Two qubits with ZZ coupling, and one mode with transverse coupling

With Pauli matrices X, Y, Z and an untruncated oscillator a, in units of a's quantum,
H = 0.5(Z₁ + Z₂) + 0.25Z₁Z₂ + a†a + 0.8(X₁ − X₂)(a + a†).
Bound the ground energy E from below, by sums of squares and by constraints on the ground state's moments.

Bounds are rounded outwards (lower ones down, upper ones up). Gaps and percentages come from the printed numbers, unless stated otherwise.

H is real and commutes with Z₁Z₂(−1)^(a†a) and the relabelling (2 → 1, 1 → 2, a → −a). A Ritz state with up to 20 quanta gives E ≤ −2.663471, which is S ≈ 1.91 below the uncoupled level at −0.750. Dropping the square A†A with A = 0.8(X₁ − X₂) + a leaves −1.28 + 0.5(Z₁ + Z₂) + 1.28X₁X₂ + 0.25Z₁Z₂, so E ≥ −2.8100, a gap of 0.077 S.

Any other squares A†A may be dropped too, if what remains acts on the qubits alone. Letting A combine a, a† and qubit operators of the same symmetry gives −2.6825, closing 87% of that gap. Further terms in A, the best pair first, with the runners-up in brackets:
Y₁Y₂a and Y₁Y₂a†: −2.6691, 96% closed (in their place, the pair with Z₁Z₂a would reach about −2.6695 and that with X₁X₂a −2.6821).
X₁X₂a and X₁X₂a†: −2.6667, 98% closed (in their place, the pair with Z₁Z₂a would reach about −2.6667 and that with (Z₁a + Z₂a) −2.6691).
(Z₁a + Z₂a) and (Z₁a† + Z₂a†): −2.6659, 98% closed (in their place, the pair with (i(X₁Y₂a + Y₁X₂a)) would reach about −2.6659 and that with Z₁Z₂a −2.6667).

Allowing every A that is linear in the oscillator is the same as minimizing ⟨H⟩ over moments of degree 2 with all ⟨A†A⟩ ≥ 0, and gives −2.6659. An eigenstate also has ⟨[H, O]⟩ = 0, which that optimum violates. Of the most violated cases, these four gain most, with shares from unrounded bounds:
[H, X₁a] = −0.8 + 0.8X₁X₂ − X₁a + iY₁a + 0.5iY₁Z₂a has the mean 0.014. Imposed alone, it closes 7.7% of what is left.
[H, X₁X₂a²] = 1.6(X₁a − X₂a) − 2X₁X₂a² + i(X₁Y₂a² + Y₁X₂a²) has the mean −0.044. Imposed alone, it closes 3.8% of what is left.
[H, iY₁Z₂a] = −0.8(Y₁Y₂ + Z₁Z₂) + 0.5X₁a + X₁Z₂a − iY₁Z₂a − 1.6(Y₁Y₂a² + Y₁Y₂a†a + Z₁Z₂a² + Z₁Z₂a†a) has the mean 0.014. Imposed alone, it closes under 1% of what is left.
[H, X₁Z₂a] = −0.8Z₂ + 0.8iX₁Y₂ + 0.5iY₁a − X₁Z₂a + iY₁Z₂a + 1.6i(X₁Y₂a² + X₁Y₂a†a) has the mean −0.0015. Imposed alone, it closes under 1% of what is left.
A ground state has ⟨O†[H, O]⟩ ≥ 0 as well, since O cannot lower its energy. One case limits the fourth moment:
O = a²: ⟨1.6(X₁a†²a − X₂a†²a) + 2a†²a²⟩ ≤ 0.

In the table O runs over the products whose commutator fits the degree, and ⟨Oᵢ†[H, Oⱼ]⟩ is a positive matrix.
constraints | moments | lower bound | gap/S | time
degree 2: squares | 19 | −2.6659 | 0.0013 | 10 ms
and [H, O] | 19 | −2.66440 | 4.9e-4 | 10 ms
and O†[H, O] | 19 | −2.66440 | 4.9e-4 | 30 ms
degree 4: squares alone | 44 | −2.6659 | 0.0013 | 40 ms
and O†[H, O] for O = a² | 44 | −2.66364 | 8.8e-5 | 30 ms
and [H, O] | 44 | −2.66361 | 7.3e-5 | 40 ms
and O†[H, O] | 44 | −2.663493* | 1.2e-5 | 0.1 s
*Proved, but the solver was too inaccurate to tell whether these constraints give more.
Squares of degree 4 alone gain nothing, as their quartic terms cannot cancel. The solver's residuals are bounded with the ground state's ‖aᵏψ‖ ≤ 1.6ᵏ, which follows from taking those powers for O. Maximizing ⟨H⟩ under the last row's constraints gives E ≤ −2.66264 with no trial state.

With ⟨H⟩ held below the Ritz bound, the sixth row encloses these moments of the equal mixture of ground states:
moment | first row's optimum (uncertified) | proved
⟨Z₁⟩ | −0.191 | [−0.201, −0.196]
⟨Z₁Z₂⟩ | −0.021 | [−0.001, 0.007]
⟨X₁a⟩ | −1.536 | [−1.535, −1.532]
⟨a²⟩ | 2.457 | [2.451, 2.456]
⟨a†a⟩ | 2.445 | [2.438, 2.446]